The magnetization curve of the spin-(1, ½, ½) Heisenberg three-leg ladder

Each cell n ∈ ℤ has spins aₙ, bₙ and cₙ of lengths 1, ½ and ½ (ħ = 1), and

H = H₀ − h Sᶻ_total, with H₀ = Σₙ [aₙ·aₙ₊₁ + bₙ·bₙ₊₁ + cₙ·cₙ₊₁ + aₙ·bₙ + bₙ·cₙ].

Bound M, the ground state's Sᶻ per cell, for h ≥ 0.

Bounds on energies, M and h are rounded outwards (lower ones down, upper ones up). Widths come from the printed bounds.

Let e(h) be the ground-state energy per cell. At h = 3.2, the translates of

K = a₁·a₂ + b₁·b₂ + c₁·c₂ + 0.5 a₁·b₁ + 0.5 a₂·b₂ + 0.5 b₁·c₁ + 0.5 b₂·c₂ − 1.6 aᶻ₁ − 1.6 aᶻ₂ − 1.6 bᶻ₁ − 1.6 bᶻ₂ − 1.6 cᶻ₁ − 1.6 cᶻ₂

add up to H. The lowest sectors of K begin at −4.719 for total Sᶻ = 1 (30 states), −5.139 for 2 (17), −4.995 for 3 (6) and −4.15 for 4 (1). So e(3.2) ≥ −5.139.

Below, L ≤ e comes in the same way from clusters of up to ten spins, with optimized weights. These are separate certificates, which are not printed, and L(3.2) = −4.934 improves on the bound from K. A matrix-product state with ⟨H₀⟩ ≤ ε and magnetization m (both rounded safely) gives e ≤ U = ε − hm, rounded up. Reversing all spins shows that M ≥ 0 for h > 0. A ground state at h is a trial state at h′, so (h′ − h)M ≤ U(h) − L(h′), and the best h′ on each side gives the last column. A cluster certificate proves M = 2 for h > 4.890.

h | ε | m | U | L | proved M
0 | −2.9653 | 0 | −2.9653 | −3.151 | within ±0.33
0.4 | −2.943 | 0.1018 | −2.9837 | −3.174 | 0 to 0.46
0.8 | −2.8592 | 0.2405 | −3.0516 | −3.238 | 0 to 0.61
1.2 | −2.7053 | 0.3939 | −3.1779 | −3.358 | 0.02 to 0.76
1.6 | −2.4744 | 0.5586 | −3.3681 | −3.535 | 0.16 to 0.91
2 | −2.1581 | 0.7341 | −3.6263 | −3.785 | 0.33 to 1.08
2.4 | −1.7495 | 0.9198 | −3.957 | −4.092 | 0.52 to 1.23
2.8 | −1.2747 | 1.1025 | −4.3617 | −4.483 | 0.72 to 1.39
3.2 | −0.774 | 1.2696 | −4.8367 | −4.934 | 0.93 to 1.51
3.6 | −0.2469 | 1.4247 | −5.3758 | −5.47 | 1.11 to 1.66
4 | 0.3237 | 1.5749 | −5.9759 | −6.041 | 1.30 to 1.76
4.4 | 0.9415 | 1.722 | −6.6353 | −6.703 | 1.48 to 1.86
4.8 | 1.7406 | 1.8951 | −7.3558 | −7.378 | 1.64 to 1.99
5.2 | 2.25 | 2 | −8.15 | −8.15 | 2

The trial magnetization rises at every step of this grid until it saturates.

At h = 2.4, the rows 1.6 and 3.2 give (−3.535 + 3.957)/0.8 ≤ M ≤ (−3.957 + 4.934)/0.8. That interval depends on the cluster (a run of sites in the order a₁, b₁, c₁, a₂, …) as follows.

best of up to three clusters of each length, by the sum of both L | L(1.6) | L(3.2) | M(2.4) | width, as a part of saturation | time
a₁…c₂ | −3.919 | −5.139 | 0.04 to 1.48 | 72% | 0.08 s
a₁…a₃ | −3.718 | −5.02 | 0.29 to 1.33 | 52% | 0.3 s
a₁…b₃ | −3.633 | −4.956 | 0.40 to 1.25 | 43% | 0.6 s
a₁…c₃ | −3.549 | −4.95 | 0.51 to 1.25 | 37% | 1 s
first table (up to 10 spins) | −3.535 | −4.934 | 0.52 to 1.23 | 36% | 4 s

The rounded table can't prove an exactly flat plateau, but it limits how wide one can be. A state of magnetization M has ⟨H₀⟩ ≥ L + hM for every row of the first table. To be a ground state it must lie at or below every trial energy, which is possible only between the fields listed here for chosen values of M.

M | ⟨H₀⟩ ≥ | lowest h | highest h
0 | −3.151 | 0 | (−2.7053 + 3.151)/0.3939 ≤ 1.14
1 | −1.683 | (−1.683 + 2.4744)/(1 − 0.5586) ≥ 1.79 | (−0.774 + 1.683)/(1.2696 − 1) ≤ 3.38